A one-dimensional mixture of one Bose gas and three Fermi gases with contact repulsion

Spinless particles fill an infinite line, with ħ = 1, total density 1 and pair potentials λc δ(x − x′). We bound the ground-state energy per particle, E, at λ = 0.02, 0.1, 1 and 10.

Species | Density | Mass | c with A | c with B | c with C | c with D
A (boson) | 0.1 | 1 | 2 | 1 | 2 | 0
B (fermion) | 0.3 | 2 | 1 | – | 5 | 1
C (fermion) | 0.2 | 5 | 2 | 5 | – | 4
D (fermion) | 0.4 | 4 | 0 | 1 | 4 | –

Bounds on E and e(γ) are rounded outwards (lower ones down, upper ones up). Gaps come from the printed numbers.

A Lieb–Liniger gas of density n, inverse mass μ and coupling g has the energy density μn³e(γ)/2, with γ = g/(μn). Here e rises from γ at weak coupling to π²/3, and is enclosed from its integral equation, at the unrounded γ. The lowest state of any symmetry is bosonic, so this is a lower bound for any set of species that share μ and g. Split H into such pieces, where the μ's of those that hold a species add to at most its 1/mass, and the g's of those that hold a pair to at most its λc. The pieces' energies add to a lower bound. Like fermions never meet, so their coupling counts as ∞.

λ | Piece | n | μ | g | γ | e(γ) ≥ | Energy
0.02 | ABC | 0.6 | 0.012 | 0.02 | 2.78 | 1.2920 | 0.00167
0.02 | BCD | 0.9 | 0.0089 | 0.02 | 2.50 | 1.2107 | 0.00393
0.02 | AC | 0.3 | 0.013 | 0.02 | 5.13 | 1.7897 | 0.00031
0.02 | BC | 0.5 | 0.024 | 0.06 | 5.00 | 1.7688 | 0.00265
0.02 | CD | 0.6 | 0.016 | 0.06 | 6.25 | 1.9516 | 0.00337
0.02 | B | 0.3 | 0.4551 | ∞ | ∞ | 3.2898 | 0.02021
0.02 | C | 0.2 | 0.1261 | ∞ | ∞ | 3.2898 | 0.00166
0.02 | D | 0.4 | 0.2251 | ∞ | ∞ | 3.2898 | 0.02370
So E ≥ 0.0575.
0.1 | ABC | 0.6 | 0.036 | 0.1 | 4.63 | 1.705 | 0.0066
0.1 | BCD | 0.9 | 0.039 | 0.1 | 2.85 | 1.311 | 0.0186
0.1 | BC | 0.5 | 0.067 | 0.3 | 8.96 | 2.231 | 0.0093
0.1 | CD | 0.6 | 0.058 | 0.3 | 8.62 | 2.202 | 0.0138
0.1 | A | 0.1 | 0.964 | 0.1 | 1.04 | 0.6572 | 0.0003
0.1 | B | 0.3 | 0.358 | ∞ | ∞ | 3.289 | 0.0159
0.1 | D | 0.4 | 0.153 | ∞ | ∞ | 3.289 | 0.0161
So E ≥ 0.080. Unused coupling: AC 0.1.
1 | BCD | 0.9 | 0.192 | 1 | 5.79 | 1.889 | 0.1322
1 | AB | 0.4 | 0.292 | 1 | 8.56 | 2.197 | 0.0205
1 | CD | 0.6 | 0.008 | 3 | 625 | 3.268 | 0.0028
1 | A | 0.1 | 0.708 | 1 | 14.1 | 2.536 | 0.0009
1 | B | 0.3 | 0.016 | ∞ | ∞ | 3.289 | 0.0007
1 | D | 0.4 | 0.05 | ∞ | ∞ | 3.289 | 0.0053
So E ≥ 0.162. Unused coupling: AC 2, BC 4.
10 | BCD | 0.9 | 0.2 | 8.6 | 47.8 | 3.0313 | 0.22098
10 | AB | 0.4 | 0.25 | 10 | 100 | 3.1621 | 0.02530
10 | BD | 0.7 | 0.05 | 1.35 | 38.6 | 2.9744 | 0.02551
10 | A | 0.1 | 0.75 | 10 | 133 | 3.1933 | 0.00120
So E ≥ 0.272. Unused coupling: AC 20, BC 41.4, BD 0.05, CD 31.4.

From above, a group of species shares one Lieb–Liniger wavefunction, with μ averaged over its particles and g over its pairs. Groups that overlap are independent, and add the mean field λc n n′ for each two of their species. Separate domains divide the line; n is then the density inside one, and its energy is weighted by its share.

λ | Group | Domain (share) | n | μ | g | γ | e(γ) ≤ | Energy
0.02 | A | 1 (1) | 0.1 | 1 | 0.04 | 0.400 | 0.3030 | 0.00015
0.02 | B | 1 (1) | 0.3 | 0.5 | ∞ | ∞ | 3.290 | 0.02221
0.02 | C | 1 (1) | 0.2 | 0.2 | ∞ | ∞ | 3.290 | 0.00263
0.02 | D | 1 (1) | 0.4 | 0.25 | ∞ | ∞ | 3.290 | 0.02632
Mean field adds 0.01620, so E ≤ 0.0676.
0.1 | A | 1 (1) | 0.1 | 1 | 0.2 | 2.00 | 1.051 | 0.0005
0.1 | B | 1 (1) | 0.3 | 0.5 | ∞ | ∞ | 3.290 | 0.0222
0.1 | C | 1 (1) | 0.2 | 0.2 | ∞ | ∞ | 3.290 | 0.0026
0.1 | D | 1 (1) | 0.4 | 0.25 | ∞ | ∞ | 3.290 | 0.0263
Mean field adds 0.0810, so E ≤ 0.133.
1 | A | 1 (0.78) | 5/39 | 1 | 2 | 15.6 | 2.595 | 0.0021
1 | B | 1 (0.78) | 5/13 | 0.5 | ∞ | ∞ | 3.290 | 0.0365
1 | D | 1 (0.78) | 20/39 | 0.25 | ∞ | ∞ | 3.290 | 0.0433
1 | C | 2 (0.22) | 10/11 | 0.2 | ∞ | ∞ | 3.290 | 0.0544
Mean field adds 0.1923, so E ≤ 0.329.
10 | A | 1 (0.42) | 5/21 | 1 | 20 | 84.0 | 3.1388 | 0.00890
10 | D | 1 (0.42) | 20/21 | 0.25 | ∞ | ∞ | 3.2899 | 0.14920
10 | B | 2 (0.39) | 10/13 | 0.5 | ∞ | ∞ | 3.2899 | 0.14600
10 | C | 3 (0.19) | 20/19 | 0.2 | ∞ | ∞ | 3.2899 | 0.07291
So E ≤ 0.378.

Method | λ = 0.02 | λ = 0.1 | λ = 1 | λ = 10
E ≥, pieces of one species (0.05 s per λ) | 0.0513 | 0.051 | 0.052 | 0.052
E ≥, pieces of up to two species (0.1 s) | 0.0564 | 0.075 | 0.130 | 0.179
E ≥, pieces of up to three species (0.1 s) | 0.0575 | 0.080 | 0.162 | 0.272
E ≥, pieces of up to four species (0.1 s) | 0.0575 | 0.080 | 0.162 | 0.272
E ≤, all independent | 0.0676 | 0.133 | 0.863 | 8.153
E ≤, one group | 0.6416 | 0.642 | 0.642 | 0.642
E ≤, all apart | 0.3929 | 0.422 | 0.506 | 0.571
E ≤, best grouping | 0.0676 | 0.133 | 0.329 | 0.378
best gap/upper bound | 15% | 40% | 51% | 28%